Two-electron density-matrix bounds for PH₂⁻, (8e, 6o)

The model geometry is C2v, with these bond lengths in Å: each P–H 1.45. Angle: H1–P–H2 91°. H is the Coulomb Hamiltonian of 8 electrons in the 6 natural orbitals of a ¹A₁ CASSCF/cc-pVDZ solution, with 5 inner orbitals (3 a₁, 1 b₁, 1 b₂) kept full. This finite model is defined by its integrals in double precision, and its lower bounds say nothing about the continuum.

Orbitals (C2v labels; main atomic weights):
1 (b₁): P 3pπ
2 (a₁): on P; P 3s 80%, H 1s 11%
3 (a₁): σ(P–H); P 3p 59%, H 1s 40%
4 (b₂): σ(P–H); H 1s 57%, P 3p 42%
5 (b₂): σ*(P–H); P 3p 58%, H 1s 42%
6 (a₁): σ*(P–H); H 1s 47%, P 3p 36%

The determinant Φ with occupations |222200⟩ lies at −341.8526 hartree. E is H's lowest singlet eigenvalue, in millihartree (mEh) from there, and −E will be called the correlation energy. How closely does each positivity condition bound E, and what does it forbid?

Energy bounds are rounded outwards (lower ones down, upper ones up). The gaps and percentages that follow come from the printed numbers, and are rounded down where marked ≥.

⟨H⟩ is linear in the one- and two-electron density matrices (the moments), so its minimum under conditions that every state obeys is a lower bound, here certified in interval arithmetic. The minimizing moments are called the optimum. With annihilators a, occupations n = a†a and their total N, ⟨B†B⟩ ≥ 0 for any linear combination B of monomials aa (D), a†a† (Q) or a†a (G). For aaa (T1) or a†aa (T2), the three-electron terms cancel in ⟨B†B + BB†⟩ ≥ 0. The moments are spin-invariant, and obey the sum rules ⟨X(N − 8)⟩ = ⟨XS_z⟩ = 0 for X = 1 or a†a. So the 8 electrons form 10 singlet and 18 triplet pairs, and the 4 holes 3 and 3. The 135 distinct moments fill blocks of these sizes.
operators | A₁ | A₂ | B₁ | B₂
D, Q, spin 0 | 10 | 2 | 3 | 6
D, Q, spin 1 | 4 | 2 | 3 | 6
G, spin 0 | 14 | 4 | 6 | 12
G, spin 1 | 14 | 4 | 6 | 12
T1, spin 1/2 | 23 | 12 | 13 | 22
T1, spin 3/2 | 4 | 6 | 4 | 6
T2, spin 1/2 | 72 | 36 | 40 | 68
T2, spin 3/2 | 27 | 18 | 17 | 28

H couples Φ by V = 113 mEh to a function with occupations |221111⟩ that lies Δ = 1289 above it, so those two alone reach about Δ/2 − √(V² + Δ²/4) = −9.8. Full CI (37 ¹A₁ functions) gives a state Ψ with the leading weights |222200⟩ 0.973, |221111⟩ 0.010, |222020⟩ 0.0053, |220220⟩ 0.0030, |222002⟩ 0.0027, |220202⟩ 0.0026 and occupations 1.999, 1.996, 1.977, 1.973, 0.031, 0.023. Ψ proves E ≤ −32.5281 and is numerically exact, so a lower bound's gap to that is its own slack. Among cheaper upper bounds, CISD (18 functions) gives −32.08 and CISDT (29 functions) gives −32.13.

In the ladder, Pauli caps each spin orbital at one electron. An eigenvalue is the least value of a condition's mean square over B with coefficients of norm 1, and the last column has those below −10⁻⁵ of the next two conditions, at each optimum.
conditions | E ≥ | gap | gap over −E | seconds | eigenvalues
D | −3127 | 3094.4719 | 9513% | 0.05 | Q −2.8, G −11
D+Pauli | −1972 | 1939.4719 | 5962% | 0.06 | Q −1.0, G −6.0
DQ | −45.36 | 12.8319 | 39% | 0.08 | G −0.068, T1 −0.030
DG | −42.00 | 9.4719 | 29% | 0.1 | Q −0.034, T1 −0.016
DQG | −33.621 | 1.0929 | 3.4% | 0.2 | T1 −0.0010, T2 −0.0024
DQG+T1 | −33.077 | 0.5489 | 1.7% | 0.2 | T2 −0.0012
DQG+T2 | −32.5324 | 0.0043 | 0.013% | 0.6 | –
DQG+T1+T2 | −32.5317 | 0.0036 | 0.011% | 0.7 | –

D alone lets orbital 4 [σ(P–H)] hold 3.70 electrons, and Pauli closes 37% of the D gap.

The D+Pauli optimum violates Q, for example on orbital 4 [σ(P–H)]. For B = a†₄↑a†₄↓, B†B = (1−n₄↑)(1−n₄↓) = 1 − n₄↑ − n₄↓ + n₄↑n₄↓ has the mean 0.008 in Ψ, but −1.000 in that optimum. In all, Q closes 99.3% of the D+Pauli gap. Imposing this inequality alone gives E ≥ −1954, or 0.9% of the gain from Q.

The DQ optimum violates G, for example on orbitals 3, 4 [σ(P–H)]. Take B₁ = a†₄↑a₃↓ and B₂ = a†₃↑a₄↓.
rounded mean of | Ψ | DQ
B₁†B₁ = n₃↓(1−n₄↑) = n₃↓ − n₃↓n₄↑ | 0.008 | 0.001
B₂†B₂ = (1−n₃↑)n₄↓ = n₄↓ − n₃↑n₄↓ | 0.006 | 0.000
B₁†B₂ = a†₃↓a₄↑a†₃↑a₄↓ = −a†₃↑a†₃↓a₄↓a₄↑ | −0.007 | −0.011
For B = B₁ + B₂, the last column gives ⟨B†B⟩ = 0.001 + 0.000 − 2×0.011 = −0.021, against 0.000 in Ψ. In all, G closes 91% of the DQ gap. Imposing this 2×2 block alone gives E ≥ −42.64, or 23% of the gain from G. All of G on these 2 orbitals gives E ≥ −40.09, or 45% of that gain.

The DG optimum violates Q, for example on orbitals 1 [P 3pπ], 4 [σ(P–H)] and 6 [σ*(P–H)]. Take B₁ = a†₆↑a†₆↓, B₂ = a†₄↑a†₄↓ and B₃ = a†₁↑a†₁↓.
rounded mean of | Ψ | DG
B₁†B₁ = (1−n₆↑)(1−n₆↓) = 1 − n₆↑ − n₆↓ + n₆↑n₆↓ | 0.983 | 0.980
B₂†B₂ = (1−n₄↑)(1−n₄↓) = 1 − n₄↑ − n₄↓ + n₄↑n₄↓ | 0.008 | 0.006
B₃†B₃ = (1−n₁↑)(1−n₁↓) = 1 − n₁↑ − n₁↓ + n₁↑n₁↓ | 0.000 | 0.003
B₁†B₂ = a₆↓a₆↑a†₄↑a†₄↓ = a†₄↑a†₄↓a₆↓a₆↑ | −0.052 | −0.065
B₁†B₃ = a₆↓a₆↑a†₁↑a†₁↓ = a†₁↑a†₁↓a₆↓a₆↑ | −0.019 | −0.070
B₂†B₃ = a₄↓a₄↑a†₁↑a†₁↓ = a†₁↑a†₁↓a₄↓a₄↑ | 0.002 | −0.007
For B = B₁ + 4B₂ + 5B₃, the last column gives ⟨B†B⟩ = 0.980 + 16×0.006 + 25×0.003 − 8×0.065 − 10×0.070 − 40×0.007 = −0.349, against 0.585 in Ψ. In all, Q closes 88% of the DG gap. Imposing this 3×3 block alone gives E ≥ −41.77, or 2.7% of the gain from Q. All of Q on these 3 orbitals gives E ≥ −41.77, or 2.7% of that gain.

The DQG optimum violates T1, for example on orbitals 3, 4 [σ(P–H)] and 6 [σ*(P–H)]. Take B₁ = a₆↑a₄↓a₄↑ and B₂ = a₆↑a₃↓a₃↑ (braces are anticommutators).
rounded mean of | Ψ | DQG
{B₁†, B₁} = n₄↑n₄↓n₆↑ + (1−n₄↑)(1−n₄↓)(1−n₆↑) = 1 − n₄↑ − n₄↓ − n₆↑ + n₄↑n₄↓ + n₄↑n₆↑ + n₄↓n₆↑ | 0.00889 | 0.00966
{B₂†, B₂} = n₃↑n₃↓n₆↑ + (1−n₃↑)(1−n₃↓)(1−n₆↑) | 0.00637 | 0.00377
{B₁†, B₂} = [n₆↑ + (1−n₆↑)]a†₄↑a†₄↓a₃↓a₃↑ = a†₄↑a†₄↓a₃↓a₃↑ | 0.00666 | 0.00661
In the last column the cross term's size exceeds the Cauchy–Schwarz limit √(0.00966×0.00377) = 0.00603. For B = B₁ − 2B₂, ⟨B†B + BB†⟩ = 0.00966 + 4×0.00377 − 4×0.00661 = −0.00170, against 0.00773 in Ψ. In all, T1 closes 50% of the DQG gap. Imposing this 2×2 block alone gives E ≥ −33.588, or 6.1% of the gain from T1. All of T1 on these 3 orbitals gives E ≥ −33.587, or 6.3% of that gain.

The DQG optimum violates T2, for example on orbitals 3, 4 [σ(P–H)] and 5, 6 [σ*(P–H)]. Take B₁ = a†₅↓a₆↑a₄↑ and B₂ = a†₆↓a₆↑a₃↑.
rounded mean of | Ψ | DQG
{B₁†, B₁} = n₄↑(1−n₅↓)n₆↑ + (1−n₄↑)n₅↓(1−n₆↑) = n₅↓ − n₄↑n₅↓ + n₄↑n₆↑ − n₅↓n₆↑ | 0.0089 | 0.0097
{B₂†, B₂} = n₃↑n₆↑(1−n₆↓) + (1−n₃↑)(1−n₆↑)n₆↓ | 0.0053 | 0.0042
{B₁†, B₂} = −[n₆↑ + (1−n₆↑)]a†₄↑a†₆↓a₅↓a₃↑ = −a†₄↑a†₆↓a₅↓a₃↑ | −0.0064 | −0.0069
In the last column the cross term's size exceeds the Cauchy–Schwarz limit √(0.0097×0.0042) = 0.0064. For B = 2B₁ + 3B₂, ⟨B†B + BB†⟩ = 4×0.0097 + 9×0.0042 − 12×0.0069 = −0.0062, against 0.0065 in Ψ. In all, T2 closes 99.6% of the DQG gap. Imposing this 2×2 block alone gives E ≥ −33.536, or 7.8% of the gain from T2. All of T2 on these 4 orbitals gives E ≥ −33.343, or 26% of that gain.

The DQG+T1 optimum violates T2, for example on orbitals 5, 6 [σ*(P–H)]. For B = a†₆↓a₆↑a₅↑, {B†, B} = n₅↑n₆↑(1−n₆↓) + (1−n₅↑)(1−n₆↑)n₆↓ = n₆↓ + n₅↑n₆↑ − n₅↑n₆↓ − n₆↑n₆↓ has the mean 0.00001 in Ψ, but −0.00017 in that optimum. In all, T2 closes 99.3% of the DQG+T1 gap. Imposing this inequality alone gives E ≥ −33.046, or 5.7% of the gain from T2. All of T2 on these 2 orbitals gives E ≥ −33.046, or 5.7% of that gain.

The optima's moments, here and above, are uncertified. In this selection, n with no arrow counts both spins, and S is an orbital's spin.
rounded mean of | Ψ | DQG+T1+T2 | DQG+T1 | DQG | DQ
n₁ | 1.999 | 1.999 | 1.998 | 1.998 | 1.998
n₂ | 1.996 | 1.996 | 1.996 | 1.995 | 1.993
n₃ | 1.977 | 1.977 | 1.977 | 1.977 | 1.971
n₄ | 1.973 | 1.973 | 1.973 | 1.972 | 1.970
n₅ | 0.031 | 0.031 | 0.032 | 0.033 | 0.038
n₆ | 0.023 | 0.023 | 0.024 | 0.024 | 0.030
a†₅↑a†₅↓a₄↓a₄↑ | −0.072 | −0.072 | −0.073 | −0.081 | −0.090
a†₅↑a†₅↓a₃↓a₃↑ | −0.055 | −0.055 | −0.052 | −0.046 | −0.065
a†₆↑a†₆↓a₄↓a₄↑ | −0.052 | −0.052 | −0.051 | −0.047 | −0.068
S₅·S₆ | −0.008 | −0.008 | −0.007 | −0.006 | −0.004
S₃·S₄ | −0.008 | −0.008 | −0.008 | −0.007 | −0.007

So −32.5317 ≤ E ≤ −32.5281. CISD provably holds at least 32.08/33.621 ≥ 95.4% of the correlation energy by DQG, and 32.08/32.5317 ≥ 98.6% by DQG+T1+T2.